Two-electron density-matrix bounds for HNCHCHO with C2–H3 at 1.6 Å, (8e, 8o)

The model geometry is planar Cs, with these bond lengths in Å: C1–N 1.26; C1–C2 1.49; C2–O 1.20; N–H1 1.02; C1–H2 1.09; C2–H3 1.11. Angles: N–C1–C2 126°, O–C2–C1 125°, H2–C1–C2 116°, H3–C2–C1 113°, H1–N–C1 115°. Dihedrals: N–C1–C2–O 180°, H1–N–C1–C2 0°. From there C2–H3 is set to 1.6 Å, the pieces moving rigidly. H is the Coulomb Hamiltonian of 8 electrons in the 8 natural orbitals of a ¹A′ CASSCF/def2-SVP solution, with 11 inner orbitals (11 a′) kept full. This finite model is defined by its integrals in double precision, and its lower bounds say nothing about the continuum.

Orbitals (Cs labels; main atomic weights):
1 (a′): σ(C1–C2); C1 2p 35%, C2 2p 27%, C2 2s 24%
2 (a″): π(C–N, C–C, C–O); O 2p 35%, C2 2p 32%, C1 2p 20%
3 (a′): σ(C2–H3); H3 1s 51%, C2 2p 34%
4 (a″): π(C1–N); N 2p 39%, O 2p 28%, C1 2p 26%
5 (a″): π*(C1–N, C2–O); N 2p 34%, C1 2p 23%, C2 2p 23%
6 (a′): σ*(C2–H3); H3 1s 47%, C2 2p 27%
7 (a″): π*(C–N, C–C, C–O); C2 2p 39%, C1 2p 31%
8 (a′): σ*(C1–C2); C2 2p 32%, C1 2p 26%, C1 2s 19%

The determinant Φ with occupations |22220000⟩ lies at −206.5213 hartree. E is H's lowest singlet eigenvalue, in millihartree (mEh) from there, and −E will be called the correlation energy. How closely does each positivity condition bound E, and what does it forbid?

Energy bounds are rounded outwards (lower ones down, upper ones up). The gaps and percentages that follow come from the printed numbers, and are rounded down where marked ≥.

⟨H⟩ is linear in the one- and two-electron density matrices (the moments), so its minimum under conditions that every state obeys is a lower bound, here certified in interval arithmetic. The minimizing moments are called the optimum. With annihilators a, occupations n = a†a and their total N, ⟨B†B⟩ ≥ 0 for any linear combination B of monomials aa (D), a†a† (Q) or a†a (G). For aaa (T1) or a†aa (T2), the three-electron terms cancel in ⟨B†B + BB†⟩ ≥ 0. The moments are spin-invariant, and obey the sum rules ⟨X(N − 8)⟩ = ⟨XS_z⟩ = 0 for X = 1 or a†a. So the 8 electrons form 10 singlet and 18 triplet pairs, as do the 8 holes. The 580 distinct moments fill blocks of these sizes.
operators | A′ | A″
D, Q, spin 0 | 20 | 16
D, Q, spin 1 | 12 | 16
G, spin 0 | 32 | 32
G, spin 1 | 32 | 32
T1, spin 1/2 | 84 | 84
T1, spin 3/2 | 28 | 28
T2, spin 1/2 | 256 | 256
T2, spin 3/2 | 112 | 112

H couples Φ by V = 164 mEh to a function with occupations |22020200⟩ that lies Δ = 811 above it, so those two alone reach about Δ/2 − √(V² + Δ²/4) = −32. Full CI (900 ¹A′ functions) gives a state Ψ with the leading weights |22220000⟩ 0.870, |22020200⟩ 0.031, |21211010⟩ 0.031, |22202000⟩ 0.028, |20222000⟩ 0.0086, |20220020⟩ 0.0050 and occupations 1.981, 1.928, 1.926, 1.893, 0.118, 0.075, 0.063, 0.017. Ψ proves E ≤ −129.117 and is numerically exact, so a lower bound's gap to that is its own slack. Among cheaper upper bounds, CISD (81 functions) gives −118.3, CISDT (289 functions) gives −119.2 and CISDTQ (611 functions) gives −128.77.

In the ladder, Pauli caps each spin orbital at one electron. An eigenvalue is the least value of a condition's mean square over B with coefficients of norm 1, and the last column has those below −10⁻⁵ of the next two conditions, at each optimum.
conditions | E ≥ | gap | gap over −E | seconds | eigenvalues
D | −2767 | 2637.883 | 2043% | 0.08 | Q −3.0, G −12
D+Pauli | −2334 | 2204.883 | 1708% | 0.08 | Q −1.0, G −5.3
DQ | −767 | 637.883 | 494% | 0.1 | G −3.0, T1 −0.50
DG | −147.79 | 18.673 | 14% | 0.2 | Q −0.039, T1 −0.037
DQG | −142.53 | 13.413 | 10% | 0.2 | T1 −0.0095, T2 −0.016
DQG+T1 | −133.36 | 4.243 | 3.3% | 0.5 | T2 −0.0034
DQG+T2 | −129.525 | 0.408 | 0.32% | 3.3 | T1 −0.00004
DQG+T1+T2 | −129.521 | 0.404 | 0.31% | 3.8 | –

D alone lets orbital 1 [σ(C1–C2)] hold 3.86 electrons, and Pauli closes 16% of the D gap.

The D+Pauli optimum violates Q, for example on orbital 1 [σ(C1–C2)]. For B = a†₁↑a†₁↓, B†B = (1−n₁↑)(1−n₁↓) = 1 − n₁↑ − n₁↓ + n₁↑n₁↓ has the mean 0.006 in Ψ, but −0.862 in that optimum. In all, Q closes 71% of the D+Pauli gap. Imposing this inequality alone gives E ≥ −2202, or 8.4% of the gain from Q.

The DQ optimum violates G, for example on orbitals 1 [σ(C1–C2)], 3 [σ(C2–H3)] and 8 [σ*(C1–C2)]. Take B₁ = a†₃↑a₁↓ and B₂ = a†₃↑a₈↓.
rounded mean of | Ψ | DQ
B₁†B₁ = n₁↓(1−n₃↑) = n₁↓ − n₁↓n₃↑ | 0.036 | −0.070
B₂†B₂ = (1−n₃↑)n₈↓ = n₈↓ − n₃↑n₈↓ | 0.001 | −0.117
B₁†B₂ = (1 − n₃↑)a†₁↓a₈↓ | 0.001 | 0.592
The last column's −0.117 for B₂ is already impossible, and the cross term makes it worse. For B = B₁ − B₂, ⟨B†B⟩ = −0.070 − 0.117 − 2×0.592 = −1.371, against 0.035 in Ψ. In all, G closes 98% of the DQ gap. Imposing this 2×2 block alone gives E ≥ −704, or 10% of the gain from G. All of G on these 3 orbitals gives E ≥ −671, or 15% of that gain.

The DG optimum violates Q, for example on orbitals 1 [σ(C1–C2)], 4 [π(C1–N)] and 5 [π*(C1–N, C2–O)]. Take B₁ = a†₅↑a†₅↓, B₂ = a†₄↑a†₄↓ and B₃ = a†₁↑a†₁↓.
rounded mean of | Ψ | DG
B₁†B₁ = (1−n₅↑)(1−n₅↓) = 1 − n₅↑ − n₅↓ + n₅↑n₅↓ | 0.922 | 0.915
B₂†B₂ = (1−n₄↑)(1−n₄↓) = 1 − n₄↑ − n₄↓ + n₄↑n₄↓ | 0.036 | 0.040
B₃†B₃ = (1−n₁↑)(1−n₁↓) = 1 − n₁↑ − n₁↓ + n₁↑n₁↓ | 0.006 | 0.009
B₁†B₂ = a₅↓a₅↑a†₄↑a†₄↓ = a†₄↑a†₄↓a₅↓a₅↑ | −0.165 | −0.189
B₁†B₃ = a₅↓a₅↑a†₁↑a†₁↓ = a†₁↑a†₁↓a₅↓a₅↑ | −0.016 | −0.087
B₂†B₃ = a₄↓a₄↑a†₁↑a†₁↓ = a†₁↑a†₁↓a₄↓a₄↑ | 0.003 | −0.003
For B = B₁ + 3B₂ + 3B₃, the last column gives ⟨B†B⟩ = 0.915 + 9×0.040 + 9×0.009 − 6×0.189 − 6×0.087 − 18×0.003 = −0.354, against 0.268 in Ψ. In all, Q closes 28% of the DG gap. Imposing this 3×3 block alone gives E ≥ −147.49, or 5.7% of the gain from Q. All of Q on these 3 orbitals gives E ≥ −147.47, or 6.1% of that gain.

The DQG optimum violates T1, for example on orbitals 1 [σ(C1–C2)], 7 [π*(C–N, C–C, C–O)] and 8 [σ*(C1–C2)]. Take B₁ = a₈↑a₇↑a₁↓ and B₂ = a₈↑a₇↓a₁↑ (braces are anticommutators).
rounded mean of | Ψ | DQG
{B₁†, B₁} = n₁↓n₇↑n₈↑ + (1−n₁↓)(1−n₇↑)(1−n₈↑) = 1 − n₁↓ − n₇↑ − n₈↑ + n₁↓n₇↑ + n₁↓n₈↑ + n₇↑n₈↑ | 0.0023 | −0.0002
{B₂†, B₂} = n₁↑n₇↓n₈↑ + (1−n₁↑)(1−n₇↓)(1−n₈↑) | 0.0020 | −0.0004
{B₁†, B₂} = [n₈↑ + (1−n₈↑)]a†₁↓a†₇↑a₇↓a₁↑ = a†₁↓a†₇↑a₇↓a₁↑ | 0.0004 | 0.0024
The last column's −0.0004 for B₂ is already impossible, and the cross term makes it worse. For B = B₁ − B₂, ⟨B†B + BB†⟩ = −0.0002 − 0.0004 − 2×0.0024 = −0.0054, against 0.0035 in Ψ. In all, T1 closes 68% of the DQG gap. Imposing this 2×2 block alone gives E ≥ −142.49, or 0.4% of the gain from T1. All of T1 on these 3 orbitals gives E ≥ −142.49, or 0.4% of that gain.

The DQG optimum violates T2, for example on orbitals 1 [σ(C1–C2)], 4 [π(C1–N)], 6 [σ*(C2–H3)] and 8 [σ*(C1–C2)]. Take B₁ = a†₄↑a₆↑a₁↑ and B₂ = a†₄↑a₈↑a₁↑.
rounded mean of | Ψ | DQG
{B₁†, B₁} = n₁↑(1−n₄↑)n₆↑ + (1−n₁↑)n₄↑(1−n₆↑) = n₄↑ − n₁↑n₄↑ + n₁↑n₆↑ − n₄↑n₆↑ | 0.0094 | 0.0074
{B₂†, B₂} = n₁↑(1−n₄↑)n₈↑ + (1−n₁↑)n₄↑(1−n₈↑) | 0.0023 | −0.0005
{B₁†, B₂} = [n₁↑(1−n₄↑) − (1−n₁↑)n₄↑]a†₆↑a₈↑ = (n₁↑ − n₄↑)a†₆↑a₈↑ | 0.0022 | 0.0041
The last column's −0.0005 for B₂ is already impossible, and the cross term makes it worse. For B = B₁ − 2B₂, ⟨B†B + BB†⟩ = 0.0074 − 4×0.0005 − 4×0.0041 = −0.0110, against 0.0098 in Ψ. In all, T2 closes 97% of the DQG gap. Imposing this 2×2 block alone gives E ≥ −142.48, or 0.4% of the gain from T2. All of T2 on these 4 orbitals gives E ≥ −142.39, or 1.1% of that gain.

T2 closes 90% of the DQG+T1 gap. Its eigenvalue −0.0034 at that optimum belongs to B = 0.35 a†₅↑a₇↑a₄↑ + 0.35 a†₅↓a₇↓a₄↑ + 0.25 a†₂↓a₄↓a₄↑ − 0.23 n₄↑a₅↑ − 0.22 n₄↓a₄↑ + …

The optima's moments, here and above, are uncertified. In this selection, n with no arrow counts both spins, and S is an orbital's spin.
rounded mean of | Ψ | DQG+T1+T2 | DQG+T1 | DQG | DQ
n₁ | 1.981 | 1.981 | 1.979 | 1.974 | 1.000
n₂ | 1.928 | 1.928 | 1.927 | 1.925 | 1.000
n₃ | 1.926 | 1.925 | 1.922 | 1.921 | 1.000
n₄ | 1.893 | 1.892 | 1.888 | 1.879 | 1.000
n₅ | 0.118 | 0.119 | 0.125 | 0.130 | 1.000
n₆ | 0.075 | 0.075 | 0.078 | 0.080 | 1.000
n₇ | 0.063 | 0.063 | 0.064 | 0.067 | 1.000
n₈ | 0.017 | 0.017 | 0.018 | 0.023 | 1.000
a†₆↑a†₆↓a₃↓a₃↑ | −0.181 | −0.181 | −0.183 | −0.187 | −0.001
a†₅↑a†₅↓a₄↓a₄↑ | −0.165 | −0.166 | −0.170 | −0.187 | 0.265
a†₅↑a†₅↓a₂↓a₂↑ | −0.093 | −0.093 | −0.092 | −0.086 | −0.310
S₅·S₇ | −0.026 | −0.025 | −0.024 | −0.021 | 0.216
S₂·S₄ | −0.024 | −0.023 | −0.023 | −0.019 | 0.156

So −129.521 ≤ E ≤ −129.117. CISD provably holds at least 118.3/142.53 ≥ 83.0% of the correlation energy by DQG, and 118.3/129.521 ≥ 91.3% by DQG+T1+T2.